The vorticity at which a superconducting ring nucleates in a non-uniform field

The linearized Ginzburg–Landau operator H = (−i∇ − A)² − 16r² acts on the continuum ring 2/3 < r < 1, with ∂ψ/∂r = 0 at r = 2/3 and ∂ψ/∂r = −2ψ at r = 1. The field is B = 8r², in the hole too, so A_φ = 2r³. Which angular factor e^(imφ) has the lowest level E, and what is E?

Bounds are rounded outwards (lower ones down, upper ones up). Gaps come from the printed numbers.

The enclosed flux is Φ = 2r⁴ quanta, and sector m has the potential (m − Φ)²/r² − 16r². Since 32/81 ≤ Φ ≤ 2, any m < 0 or m > 2 has a higher potential everywhere than the nearer of those two, and can't be lowest. Put r = 2/3 + (1/3)x and call the radial function f(x). For f > 0 obeying the boundary conditions, a sector's lowest level lies within the range of Hf/f (Barta). When its numerator and denominator are expanded in x^j(1 − x)^(n − j), with n the larger degree, Hf/f is a weighted mean of the ratios of their coefficients. Numerical solutions suggest separating the sectors at −4.2.

m = 1: Hf = [−(26244 + 26244x + 6561x²)f″ − (13122 + 6561x)f′ − (18335 + 47744x + 31712x² + 5792x³ − 2860x⁴ − 1792x⁵ − 448x⁶ − 64x⁷ − 4x⁸)f]/(2916 + 2916x + 729x²), with f′(1) = −(2/3)f(1) and f′(0) = 0.
  f = 19 − 6x³ + 2x⁴, f′ = −18x² + 8x³,
  Hf/f = (−348365 + 37648x − 51404x² − 380576x³ + 94182x⁴ + 128832x⁵ − 20160x⁶ − 27528x⁷ − 4956x⁸ + 896x⁹ + 512x¹⁰ + 104x¹¹ + 8x¹²)/(55404 + 55404x + 13851x² − 17496x³ − 11664x⁴ + 1458x⁵ + 1458x⁶).
The ratios are −348365/55404 ≈ −6.29, −4142732/720252 ≈ −5.75, −22629366/4279959 ≈ −5.29, −75464276/15357114 ≈ −4.91, −171872937/37020807 ≈ −4.64, −282468168/63103698 ≈ −4.48, −343740348/77914062 ≈ −4.41, −311586912/70148754 ≈ −4.44, −208107387/45668934 ≈ −4.56, −99479340/20950002 ≈ −4.75, −32197014/6423219 ≈ −5.01, −6324804/1180980 ≈ −5.36, −570807/98415 ≈ −5.80, all below −4.2.

m = 0: Hf = [−(13122 + 6561x)f″ − 6561f′ − (9856 + 13760x + 5088x² − 944x³ − 1120x⁴ − 336x⁵ − 56x⁶ − 4x⁷)f]/(1458 + 729x).
  f = 39 − 7x² − 2x³, f′ = −14x − 6x²,
  Hf/f = (−200676 − 195468x − 11342x² + 152848x³ + 106816x⁴ + 16672x⁵ − 7544x⁶ − 4436x⁷ − 1064x⁸ − 140x⁹ − 8x¹⁰)/(56862 + 28431x − 10206x² − 8019x³ − 1458x⁴).
The ratios are −200676/56862 ≈ −3.529, −2202228/597051 ≈ −3.689, −10800974/2804463 ≈ −3.851, −31055856/7757289 ≈ −4.003, −57702096/13985865 ≈ −4.126, −71967096/17162847 ≈ −4.193, −60537132/14506371 ≈ −4.173, −33517476/8330283 ≈ −4.024, −11465712/3106269 ≈ −3.691, −2108268/677970 ≈ −3.110, −144342/65610 ≈ −2.200, all above −4.2.

m = 2: Hf = [−(26244 + 26244x + 6561x²)f″ − (13122 + 6561x)f′ − (3836 + 58112x + 39488x² + 8384x³ − 2536x⁴ − 1792x⁵ − 448x⁶ − 64x⁷ − 4x⁸)f]/(2916 + 2916x + 729x²).
  f = 11 + x² − 4x³ + x⁴, f′ = 2x − 12x² + 4x³,
  Hf/f = (−94684 − 88108x + 7944x² − 266212x³ + 112044x⁴ + 111168x⁵ + 1512x⁶ − 16032x⁷ − 4140x⁸ + 64x⁹ + 196x¹⁰ + 48x¹¹ + 4x¹²)/(32076 + 32076x + 10935x² − 8748x³ − 8019x⁴ + 729x⁶).
The ratios are −94684/32076 ≈ −2.95, −1224316/416988 ≈ −2.94, −7210388/2480787 ≈ −2.91, −25863192/8921502 ≈ −2.90, −63332784/21575484 ≈ −2.94, −111688200/36922392 ≈ −3.02, −144970560/45795051 ≈ −3.17, −138634416/41431986 ≈ −3.35, −96146352/27106407 ≈ −3.55, −46758060/12492144 ≈ −3.74, −15011568/3844746 ≈ −3.90, −2834352/708588 ≈ −4.00, −236196/59049 ≈ −4.00, all above −4.2.

So the ground state has m = 1. Polynomials fitted to flatten Hf/f about the numerical energies, checked exactly, for it and for m = 0, which lies about 1.30 higher:
degree | E ≥ | E ≤ | m = 0 level ≥ | ≤ | E's gap/splitting | seconds
3 | −5.6 | −3.8 | −4.2 | −2.9 | 1.4 | 0.01
4 | −5.13 | −4.91 | −3.81 | −3.64 | 0.17 | 0.02
6 | −5.0200 | −5.0140 | −3.7231 | −3.7194 | 0.0046 | 0.02
8 | −5.016979 | −5.016963 | −3.721291 | −3.721270 | 1.2e-5 | 0.02
11 | −5.016971050 | −5.016971021 | −3.721280813 | −3.721280791 | 2.2e-8 | 0.04

The candidate sectors' lowest levels are about −3.721 (m = 0), −5.017 (m = 1) and −3.349 (m = 2).

The lowest sector as B is scaled:
factor | m | lower | upper
0.3 | 0 | −5.1587 | −5.1586
0.55 | 1 | −4.8648 | −4.8647
0.85 | 1 | −5.0376 | −5.0375
1 | 1 | −5.0170 | −5.0169
1.1 | 1 | −4.9640 | −4.9639
So E is lower at factor 0.85 than at 0.55, although the field is stronger.